An angle-dependent inverse-square term in three dimensions

(a) In polar coordinates in three dimensions, let K = −∇² − 4/r + V(θ)/r² with V = 6 cos²θ (ħ²/2m = 1). Decide whether K is bounded below on states with L_z = 1, and if so enclose its lowest energy E₀ there.
(b) As in (a), with V = 10 cos²θ.
(c) As in (a), with V = 16 cos²θ.

Bounds are rounded outwards (lower ones down, upper ones up). Gaps and percentages come from the rounded numbers as printed.

(a) Let Λ be the lowest level with L_z = 1 of the angular operator H = L² + V. The radial problem has Λ/r², so by Hardy's inequality K is bounded below in this sector if Λ > −1/4, and not if Λ < −1/4. Writing ψ = f(θ) sin θ e^(iϕ) turns H into −Δ + V on f, where Δf = f″ + 3f′ cot θ, with weight sin³θ, and V gains the constant 2. With c = cos θ ∈ [−1, 1] and the constant 2 included, V = 6c² + 2.

For real W(θ), integrating ‖f′ + Wf‖² by parts gives H = A†A + U, with A = d/dθ + W and U = V + div W − W², where div W = W′ + 3W cot θ. As A†A ≥ 0, Λ ≥ inf U, and a number lies under U if the difference can be written with no negative term. With W = ac sin θ, U = a²c⁴ + (−a² + 5a + 6)c² + 2 − a, and inf U is largest near a = −1.05. For W = −(17c/16) sin θ,
  div W = 17/16 − 85c²/16 and W² = 289c²/256 − 289c⁴/256
  U = 289c⁴/256 − 113c²/256 + 49/16
  U − 7727/2560 = 289c⁴/256 − 113c²/256 + 113/2560 = (565/512)(c² − 1/5)² + 13c⁴/512 ≥ 0
so Λ ≥ 7727/2560 > 3.0183.

Take f = 1 − c²/2, so that f′ = c sin θ. Averaging over the normalized measure, ⟨cⁿ⁺²⟩/⟨cⁿ⟩ = (n + 1)/(n + 5) and odd moments vanish, so ⟨c²⟩ = 1/5, ⟨c⁴⟩ = 3/35 and ⟨c⁶⟩ = 1/21. Then
  norm = ⟨c⁴/4 − c² + 1⟩ = 3/140 − 1/5 + 1 = 23/28
  kinetic = ⟨−c⁴ + c²⟩ = −3/35 + 1/5 = 4/35
  potential = ⟨3c⁶/2 − 11c⁴/2 + 4c² + 2⟩ = 1/14 − 33/70 + 4/5 + 2 = 12/5
and Λ ≤ (4/35 + 12/5)/(23/28) = 352/115 < 3.0609.

So K is bounded below in this sector. Its Friedrichs extension has E₀ = −16/(1 + 2√(Λ + 1/4))², which increases with Λ: E₀ ≥ −16/(1 + 2√(8367/2560))² > −0.7511 and E₀ ≤ −16/(1 + 2√(1523/460))² < −0.7434.

So −0.7511 ≤ E₀ ≤ −0.7434, a gap of 1.0% of the binding energy. Numerically (uncertified) E₀ ≈ −0.74376. On the same scale the lower bound misses it by 0.99%, and the upper by 0.048%.

(b) With c = cos θ ∈ [−1, 1] and the constant 2 included, V = 10c² + 2.

With W = ac sin θ, U = a²c⁴ + (−a² + 5a + 10)c² + 2 − a, and inf U is largest near a = −1.61. For W = −(8c/5) sin θ,
  div W = 8/5 − 8c² and W² = 64c²/25 − 64c⁴/25
  U = 64c⁴/25 − 14c²/25 + 18/5
  U − 107/30 = 64c⁴/25 − 14c²/25 + 1/30 = (64/25)(c² − 7/64)² + 13/4800 ≥ 0
so Λ ≥ 107/30 > 3.5666.

Take f = 1 − 2c²/3, so that f′ = (4c/3) sin θ. Averaging over the normalized measure, ⟨cⁿ⁺²⟩/⟨cⁿ⟩ = (n + 1)/(n + 5) and odd moments vanish, so ⟨c²⟩ = 1/5, ⟨c⁴⟩ = 3/35 and ⟨c⁶⟩ = 1/21. Then
  norm = ⟨4c⁴/9 − 4c²/3 + 1⟩ = 4/105 − 4/15 + 1 = 27/35
  kinetic = ⟨−16c⁴/9 + 16c²/9⟩ = −16/105 + 16/45 = 64/315
  potential = ⟨40c⁶/9 − 112c⁴/9 + 22c²/3 + 2⟩ = 40/189 − 16/15 + 22/15 + 2 = 2468/945
and Λ ≤ (64/315 + 2468/945)/(27/35) = 2660/729 < 3.6489.

So K is bounded below in this sector. Its Friedrichs extension has E₀ = −16/(1 + 2√(Λ + 1/4))², which increases with Λ: E₀ ≥ −16/(1 + 2√(229/60))² > −0.6645 and E₀ ≤ −16/(1 + 2√(11369/2916))² < −0.6532.

So −0.6645 ≤ E₀ ≤ −0.6532, a gap of 1.7% of the binding energy. Numerically (uncertified) E₀ ≈ −0.65389. On the same scale the lower bound misses it by 1.6%, and the upper by 0.11%.

(c) With c = cos θ ∈ [−1, 1] and the constant 2 included, V = 16c² + 2.

With W = ac sin θ, U = a²c⁴ + (−a² + 5a + 16)c² + 2 − a, and inf U is largest near a = −2.34. For W = −(7c/3) sin θ,
  div W = 7/3 − 35c²/3 and W² = 49c²/9 − 49c⁴/9
  U = 49c⁴/9 − 10c²/9 + 13/3
  U − 1886/441 = 49c⁴/9 − 10c²/9 + 25/441 = (49/9)(c² − 5/49)² ≥ 0
so Λ ≥ 1886/441 > 4.27664.

Take f = 1 − 9c²/8 + 3c⁴/8, so that f′ = (9c/4 − 3c³/2) sin θ. Averaging over the normalized measure, ⟨cⁿ⁺²⟩/⟨cⁿ⟩ = (n + 1)/(n + 5) and odd moments vanish, so ⟨c²⟩ = 1/5, ⟨c⁴⟩ = 3/35, ⟨c⁶⟩ = 1/21, ⟨c⁸⟩ = 1/33 and ⟨c¹⁰⟩ = 3/143. Then
  norm = ⟨9c⁸/64 − 27c⁶/32 + 129c⁴/64 − 9c²/4 + 1⟩ = 3/704 − 9/224 + 387/2240 − 9/20 + 1 = 4231/6160
  kinetic = ⟨−9c⁸/4 + 9c⁶ − 189c⁴/16 + 81c²/16⟩ = −3/44 + 3/7 − 81/80 + 81/80 = 111/308
  potential = ⟨9c¹⁰/4 − 423c⁸/32 + 489c⁶/16 − 1023c⁴/32 + 23c²/2 + 2⟩ = 27/572 − 141/352 + 163/112 − 3069/1120 + 23/10 + 2 = 9689/3640
and Λ ≤ (111/308 + 9689/3640)/(4231/6160) < 4.40009.

So K is bounded below in this sector. Its Friedrichs extension has E₀ = −16/(1 + 2√(Λ + 1/4))², which increases with Λ: E₀ ≥ −16/(1 + 2√(7985/1764))² > −0.57936 and E₀ ≤ −16/(1 + 2√(1023075/220012))² < −0.56685.

So −0.57936 ≤ E₀ ≤ −0.56685, a gap of 2.2% of the binding energy. Numerically (uncertified) E₀ ≈ −0.566903. On the same scale the lower bound misses it by 2.2%, and the upper by 0.0093%.